Choosing moments to bound the energy of bicyclo[3.1.0]hexatriene in the Hubbard model

The molecule is C₆H₄, with the SMILES C1=CC2=CC2=C1. Its six carbons, numbered in that order, have one π orbital each, and the seven bonds are 1–2–3–4–5–6, 1–6 and 3–5. The Hamiltonian is H = −t Σ hᵢⱼ + U Σ nᵢ↑nᵢ↓, where hᵢⱼ = Σσ (c†ᵢσ cⱼσ + h.c.) hops along a bond. Here t = 1 and U = 2, so energies are in units of t.

E₀ is the lowest energy of this finite lattice model with six π electrons. Which of 12 families of constraints raise a lower bound on it most cheaply?

Bounds are rounded outwards (lower ones down, upper ones up), and in the table of candidates, shares between 1.5% and 2% are rounded down. Unless stated otherwise, gaps and percentages come from the printed numbers.

The Hückel levels are −2.438, −1.139, −0.618, 0.820, 1.618 and 1.757, so six free electrons close a shell below a gap of 1.438, at a total of −8.39. With the interaction, the best determinant found gives E₀ ≤ −5.31679, and a Lanczos vector of spin 0 over 400 determinants gives E₀ ≤ −5.67924. Their difference, 0.36245, serves as the correlation energy.

A ground state makes the matrix ⟨A†B⟩ positive semidefinite for A, B in any list of operators, and has ⟨A†(Σnᵢ − 6)⟩ = 0, so the least ⟨H⟩ under these conditions is a lower bound. The first list has 1, cᵢσ, nᵢ, nᵢ↑nᵢ↓, cᵢ↑cᵢ↓, the spins Sᵢ and their adjoints. Averaging over spin rotations and the symmetry (2↔6, 3↔5) leaves 69 unknown moments, and the bound is −8.11353. No state has the optimal moments found. They make atom 3 empty, single and double with probabilities p₀ = 0.000, p₁ = 1.000 and p₂ = 0.000, for which Cauchy–Schwarz limits √(⟨h₂₃⟩² + ⟨h₃₄⟩² + ⟨h₃₅⟩²) to √(8p₁)(√p₀ + √p₂) = 0.00, yet they have √(1.373² + 1.279² + 0.252²) = 1.89.

At atom 3 the equations of motion are
  [c₃↑, H] = −c₂↑ − c₄↑ − c₅↑ + 2n₃↓c₃↑,
  [n₃↓c₃↑, H] = 2n₃↓c₃↑ − (n₃↓c₂↑ − S⁻₃c₂↓ + c†₂↓c₃↑c₃↓) − (n₃↓c₄↑ − S⁻₃c₄↓ + c†₄↓c₃↑c₃↓) − (n₃↓c₅↑ − S⁻₃c₅↓ + c†₅↓c₃↑c₃↓).
They suggest some of these 12 candidates, each taken together with adjoints, spin-rotated images and i ↔ j:
- Hubbard operators: nᵢ↓cᵢ↑ on the 6 atoms
- hops: Σσ c†ᵢσ cⱼσ on the 7 bonds
- singlet pairs: cᵢ↑cⱼ↓ − cᵢ↓cⱼ↑ on the 7 bonds
- spin-dressed electrons: Sᶻᵢcⱼ↑ + S⁻ᵢcⱼ↓ on the 7 bonds
- charge-dressed electrons: nᵢcⱼ↑ on the 7 bonds
- pair-dressed holes: c†ⱼ↓cᵢ↑cᵢ↓ on the 7 bonds
- spin-3/2 operators: S⁺ᵢcⱼ↓ on the 7 bonds
- distant spin dressings: Sᶻᵢcₖ↑ + S⁻ᵢcₖ↓ on the 7 pairs i, k two bonds apart
- distant charge dressings: nᵢcₖ↑ on the 7 pairs i, k two bonds apart
- three-site operators: the spin-½ parts of c†cc, one factor per atom, on the 8 connected triples
- three-site density matrices: ρ ⪰ 0 on the 8 connected triples
- stationarity conditions: ⟨[H, A†B]⟩ = 0, true of any eigenstate, for A and B of the form cᵢ↑ or nᵢ↓cᵢ↑

Each round tries every candidate left. The table gives the share of the remaining gap that it closes, and in brackets the moments that it adds. Of those that close at least 2% and a third of the round's largest share, the best per added moment is kept. A row ends when its family is kept. We stop after six rounds. Figures for sets whose bounds aren't printed use unrounded values.

candidate | round 1 | round 2 | round 3 | round 4 | round 5 | round 6
Hubbard operators | 90% (25)
hops | 45% (61) | 0% (54) | 1% (50) | 0.4% (39) | 2% (7) | 0.3% (2)
singlet pairs | 48% (34) | 0% (27) | 0% (27) | 0% (27) | 4% (5) | 4% (5)
spin-dressed electrons | 0% (80) | 71% (94)
charge-dressed electrons | 61% (79) | 39% (93) | 24% (138) | 11% (165) | 54% (151)
pair-dressed holes | 52% (72) | 18% (93) | 13% (138) | 10% (168) | 27% (155) | 68% (186)
spin-3/2 operators | 0% (66) | 0% (58) | 4% (23) | 0.3% (4) | 0% (2) | 0% (2)
distant spin dressings | 0% (80) | 26% (94) | 60% (134)
distant charge dressings | 14% (79) | 6% (93) | 9% (156) | 8% (165) | 24% (169) | 39% (79)
three-site operators | 0% (386) | 33% (471) | 62% (610) | 64% (674)
three-site density matrices | 81% (310) | 52% (288) | 21% (239) | 6% (225) | 13% (133) | 18% (133)
stationarity conditions | 0% (30) | 0.3% (22) | 1.5% (22) | 0.2% (22) | 1.9% (6) | 3% (6)

round | added | moments | largest block | seconds for the kept set | E₀ ≥ | gap/correlation energy
1 | Hubbard operators | 94 | 8 | 0.09 | −5.93257 | 70%
2 | spin-dressed electrons | 188 | 15 | 0.2 | −5.75345 | 20%
3 | distant spin dressings | 322 | 22 | 0.5 | −5.70912 | 8.2%
4 | three-site operators | 996 | 46 | 6.1 | −5.69008 | 3.0%
5 | charge-dressed electrons | 1147 | 53 | 9.2 | −5.68424 | 1.4%
6 | distant charge dressings | 1226 | 58 | 10 | −5.68230 | 0.84%

The spin-dressed electrons work together with the Hubbard operators: they raise the bound by under 0.001 in round 1, but by 0.17912 in round 2. Once the Hubbard operators are in, the gain from three-site density matrices falls from 1.977 to 0.131. Leaving one family out of the final set multiplies its gap by 5.0 (Hubbard operators), 5.4 (spin-dressed electrons), 2.0 (distant spin dressings), 6.0 (three-site operators), 2.7 (charge-dressed electrons) and 1.63 (distant charge dressings).

Here are some uncertified moments of the optima found, beside the symmetry-averaged trial state's. Spin correlations are left out where the energy needn't fix them yet.

moment | round 1 | round 2 | round 6 | trial state
⟨n₁⟩ | 1.017 | 1.026 | 1.028 | 1.028
⟨n₂⟩ | 1.084 | 1.121 | 1.131 | 1.131
⟨n₃⟩ | 0.960 | 0.957 | 0.954 | 0.954
⟨n₄⟩ | 0.896 | 0.819 | 0.803 | 0.802
⟨n₁↑n₁↓⟩ | 0.161 | 0.184 | 0.196 | 0.197
⟨n₂↑n₂↓⟩ | 0.197 | 0.241 | 0.257 | 0.258
⟨n₃↑n₃↓⟩ | 0.137 | 0.161 | 0.169 | 0.170
⟨n₄↑n₄↓⟩ | 0.094 | 0.097 | 0.101 | 0.101
⟨h₁₂⟩ | 1.239 | 1.250 | 1.260 | 1.261
⟨h₂₃⟩ | 1.165 | 1.223 | 1.223 | 1.224
⟨h₃₄⟩ | 1.148 | 1.216 | 1.235 | 1.237
⟨h₃₅⟩ | 0.671 | 0.548 | 0.541 | 0.541
⟨S₁·S₂⟩ | – | −0.245 | −0.232 | −0.231
⟨S₂·S₃⟩ | – | −0.231 | −0.215 | −0.213
⟨S₃·S₄⟩ | – | −0.225 | −0.217 | −0.216
⟨S₃·S₅⟩ | – | −0.022 | −0.006 | −0.006

The mean occupations per one-electron orbital, each rounded on its own, are:

level | round 1 | round 2 | round 6 | trial state
−2.438 | 1.981 | 1.967 | 1.964 | 1.965
−1.139 | 1.922 | 1.925 | 1.936 | 1.938
−0.618 | 1.778 | 1.913 | 1.940 | 1.942
0.820 | 0.224 | 0.096 | 0.060 | 0.058
1.618 | 0.054 | 0.060 | 0.055 | 0.054
1.757 | 0.041 | 0.040 | 0.045 | 0.044

With the multipliers checked in interval arithmetic, the families kept give −5.68230 ≤ E₀ ≤ −5.67924. For other values of U, here is the bracket with the first list and Hubbard operators, and the share of it that one more family closes.

U | 1 | 4 | 8 | 16
E₀ ≤ | −6.936 | −3.811 | −2.094 | −1.078
E₀ ≥ | −7.001 | −4.497 | −2.934 | −1.657
hops | 0% | 0% | 0% | 0%
singlet pairs | 0% | 1% | 4% | 5%
spin-dressed electrons | 69% | 68% | 68% | 74%
charge-dressed electrons | 45% | 27% | 21% | 17%
pair-dressed holes | 22% | 13% | 9% | 6%
spin-3/2 operators | 0% | 0% | 0% | 0%
distant spin dressings | 28% | 20% | 14% | 8%
distant charge dressings | 10% | 2% | 1% | 0.1%
three-site operators | 40% | 21% | 13% | 6%
three-site density matrices | 42% | 51% | 56% | 64%
stationarity conditions | 1% | <0.1% | 0% | 0%